Chiral XY chain with a biquadratic coupling in the potential 1.5(1 − cos x) + 0.4(1 − cos 2x)

An infinite classical chain has planar spins at angles xᵢ, and H = Σ [W(xᵢ₊₁ − xᵢ) + V(xᵢ)], with W(d) = 1 − cos(d − a) + 0.2(1 − cos 2d) and V(x) = 1.5(1 − cos x) + 0.4(1 − cos 2x). Bound the least energy per site, E₀, over all configurations and mean twists, for a = 45°, 75°, 95°, 105°, 135° and 165°.

Bounds are rounded outwards (lower ones down, upper ones up). Gaps come from the printed bounds.

Give the link from x to y the energy W(y − x) + (V(x) + V(y))/2 + u(y) − u(x). For any bounded u the last two terms telescope, so the cheapest link bounds E₀ from below. The symmetry (x, y) → (−y, −x) allows an odd u, so take u = Σ bₘ sin mx, with m = 1 to n. A linear program chooses the bₘ, and interval arithmetic on a refined grid, with a bound on the curvature between its points, proves each minimum. By periodicity only |y − x − a| ≤ π matters.

For a = 45°, the trial state, from a search of periodic ones, has every x = 0°. It gives E₀ ≤ 0.29290, while states with mean steps of 51.4° and 60° lie 262% and 305% higher (such comparisons use unrounded energies, and omit rivals with periods over 7 sites, which can lie closer or slightly lower). With u = 0 a cheapest link runs from about −9° to 9°, and changes sin x by 0.31, which a chain cannot do on average. Percentages are relative to the upper bound.

n | bₘ | lower bound | gap
0 | – | 0.185 | 37%
1 | 0.7 | 0.29288 | 0.0068%

For a = 75°, the trial state has every x = 0°. It gives E₀ ≤ 0.74119, while states with mean steps of 51.4° and 60° lie 62% and 72% higher. With u = 0 a cheapest link runs from about −14° to 14°, and changes sin x by 0.48.

n | bₘ | lower bound | gap
0 | – | 0.497 | 33%
1 | 0.97 | 0.74117 | 0.0027%

For a = 95°, the trial state has every x = 0°. It gives E₀ ≤ 1.08716, while states with mean steps of 51.4° and 60° lie 24% and 27% higher. With u = 0 a cheapest link runs from about −18° to 18°, and changes sin x by 0.62.

n | bₘ | lower bound | gap
0 | – | 0.772 | 29%
1 | 1.0 | 1.08715 | 0.00092%

For a = 105°, the trial state has every x = 0°. It gives E₀ ≤ 1.25882, while states with mean steps of 51.4° and 60° lie 13% and 15% higher. With u = 0 a cheapest link runs from about −20° to 20°, and changes sin x by 0.68.

n | bₘ | lower bound | gap
0 | – | 0.926 | 26%
1 | 0.88 | 1.25604 | 0.22%
2 | 0.8867, 0.0366 | 1.25874 | 0.0064%

For a = 135°, the trial state takes x = 16.6°, 180°, 343.4° and repeats 360° further on, a mean step of 120°. It gives E₀ ≤ 1.62869, while states with mean steps of 102.9° and 90° lie 0.55% and 0.97% higher. With u = 0 a cheapest link runs from about −24° to 24°, and changes sin x by 0.81.

n | bₘ | lower bound | gap
0 | – | 1.430 | 12%
1 | 0.307 | 1.61922 | 0.58%
2 | 0.26, 0.03 | 1.62372 | 0.31%
3 | −0.0469, 0.0271, 0.1144 | 1.62775 | 0.058%

For a = 165°, the trial state takes x = 0°, 180° and repeats 360° further on, a mean step of 180°. It gives E₀ ≤ 1.53408, while states with mean steps of 154.3° and 144° lie 3.3% and 4.7% higher. With u = 0 a cheapest link runs from about 0° to 172°, and changes sin x by 0.14.

n | bₘ | lower bound | gap
0 | – | 1.5156 | 1.2%
1 | 0.04 | 1.5186 | 1.0%
2 | 0, −0.13 | 1.53407 | 0.00065%

The lower bounds took 2 s.